A donor in a parabolic wire

The confinement has ω_x = 0.25 and ω_y = 2. In effective atomic units and without spin, H = ½p² + 0.03125x² + 2y² − 1/r. Enclose E, the lowest level with odd parity under x → −x, even parity under y → −y and even parity under z → −z, in the 3D continuum.

Bounds, including intermediate ones, are rounded outwards (lower ones down, upper ones up). Gaps and percentages come from the printed numbers.

Expanded, H = H₀ − 1/r with H₀ = ½p² + 0.03125x² + 2y². Its normal modes have Ω = 0.25 along x, with one quantum of 0.25 for the odd parity; Ω = 2 along y, and motion along z is free. So its spectrum in the sector starts at E₀ = 1.375.

Dropping the harmonic terms leaves the Coulomb level n = 2, so E ≥ −1/8. Giving 0.185p² to the attraction puts its level n = 2 at −0.125/0.37. Then H₀ − 0.185p² starts at 1.375·√0.63 ≥ 1.0913. Together, E ≥ 0.7534. From above, the trial function r e^(−λr) with nℓ, abs(m) = 2p, 1 has ⟨H⟩ = 0.5λ² − 0.5λ + (201/64)/λ², and λ = 1.7 gives E ≤ 1.6818.

To prove E ≥ ε, show that H − ε has no negative eigenvalue. For a share t of the kinetic energy, write H − ε = [t(p² + λ²)/2 − 1/r] + W. The bracket is diagonal in the Sturmians, which are Coulomb functions with the common exponent λ and ⟨1/r⟩ = 1. Its entries are tλn − 1, with n = radial nodes + ℓ + 1, so only the first few are negative. If W ≥ 0, then W ≥ WP(PWP)⁻¹PW for any projector P (Aronszajn), and with P on a few Sturmians that leaves a finite matrix. For one function φ, with w = ⟨s, Wφ⟩ on each Sturmian s, the determinant changes sign, so that one negative eigenvalue is lifted, if ⟨φ, Wφ⟩ + Σw²/(tλn − 1) < 0. Sturmians left out of a table have w = 0.

Take t = 0.2, λ = 2 and ε = 0.82. Then H₀ − 0.1p² starts at 1.375·√0.8 ≥ 1.2298. That is at least ε + tλ²/2 = 1.22, so W ≥ 0. For the single Sturmian φ with nℓ, abs(m) = 2p, 1,
  Wφ = [3.2/r − 2.82 + 0.03125x² + 2y²]φ.
The table has each operator's element between s and φ at λ = 1. By scaling, w is their sum with the weights −2.82/2 = −1.41, 0.03125/2³ ≈ 0.0039063 and 2/2³ = 0.25, plus 3.2 for s = φ.
s (nℓ, abs(m)) | overlap | x² | y² | w | tλn − 1 | w²/(tλn − 1)
2p, 1 | 2 | 9 | 3 | 1.165 | −0.2 | −6.786
3p, 1 | −1 | −27/2 | −9/2 | 0.2323 | 0.2 | 0.2698
4p, 1 | 0 | 27√10/10 | 9√10/10 | 0.7449 | 0.6 | 0.9248
4f, 3 | 0 | 6 | −6 | −1.477 | 0.6 | 3.636
4f, 1 | 0 | −6√15/5 | −2√15/5 | −0.4055 | 0.6 | 0.2741
5p, 1 | 0 | −9√5/10 | −3√5/10 | −0.1756 | 1 | 0.03084
5f, 3 | 0 | −3√2/2 | 3√2/2 | 0.5220 | 1 | 0.2725
5f, 1 | 0 | 3√30/10 | √30/10 | 0.1433 | 1 | 0.02053
The last column and ⟨φ, Wφ⟩ = 1.165 add up to −0.19 < 0. That lifts the bracket's only negative entry, so E ≥ 0.82.

Now P takes all Sturmians with n ≤ N. The upper bound is Rayleigh–Ritz's in the same shells, with its own λ, and both are checked in interval arithmetic.
N | functions | λ | t | lower | upper | gap/binding | seconds, given λ
2 | 1 | 2.1 | 0.19 | 0.81 | 1.69 | 2.1 | 0.03
3 | 2 | 1.6 | 0.251 | 0.86 | 1.57 | 1.7 | 0.03
4 | 5 | 2.3 | 0.143 | 0.887 | 1.17 | 0.69 | 0.03
6 | 14 | 3 | 0.087 | 0.913 | 1.033 | 0.29 | 0.02
8 | 30 | 3 | 0.083 | 0.941 | 0.990 | 0.12 | 0.03
11 | 70 | 3 | 0.081 | 0.953 | 0.9730 | 0.049 | 0.05
15 | 168 | 3 | 0.079 | 0.9612 | 0.9658 | 0.011 | 0.1
21 | 440 | 4 | 0.047 | 0.96423 | 0.96470 | 0.0011 | 0.6
λ and t are only roughly tuned in each row, so a row can do worse than an earlier bound. The binding energy obeys 0.41030 ≤ E₀ − E ≤ 0.41077, and relative gaps use its lower end. The earlier lower bounds fall short of the best upper one by 266% (free atom), 51% (shared kinetic energy) and 35% (one-function projection). For a host like GaAs (mass 0.067, permittivity 12.5) the energy unit is 11.7 meV, so this level lies about 4.80 meV below E₀.

Keeping only the lowest angular momenta, at N = 15 and the same λ, with t searched afresh:
max ℓ | its weight in ψ at N = 21 (uncertified) | lower | upper
1 | 0.7496 | 0.82 | 1.53
3 | 0.1852 | 0.901 | 1.15
5 | 0.0478 | 0.931 | 1.027
7 | 0.0127 | 0.945 | 0.988
9 | 0.0034 | 0.953 | 0.9729

The best Ritz function's moments (uncertified), with the first trial's in brackets, are ⟨1/r⟩ ≈ 0.523 (0.850), ⟨x²⟩ ≈ 3.95 (1.56), ⟨y²⟩ ≈ 0.245 (0.519) and ⟨z²⟩ ≈ 2.05 (0.519).

Other levels, bounded the same way:
sector | level | lower | upper | level − E ≥ | ≤
even in x, even in y, even in z | 1 | 0.17044 | 0.17045 | −0.79426 | −0.79378
even in x, even in y, odd in z | 1 | 0.8509 | 0.8590 | −0.1138 | −0.1052

Varying a factor on the confining frequencies:
factor | E₀ | binding at least | at most
0.3 | 0.4125 | 0.27213 | 0.27216
0.7 | 0.9625 | 0.36112 | 0.36146
1 | 1.375 | 0.41030 | 0.41077
1.4 | 1.925 | 0.4639 | 0.4662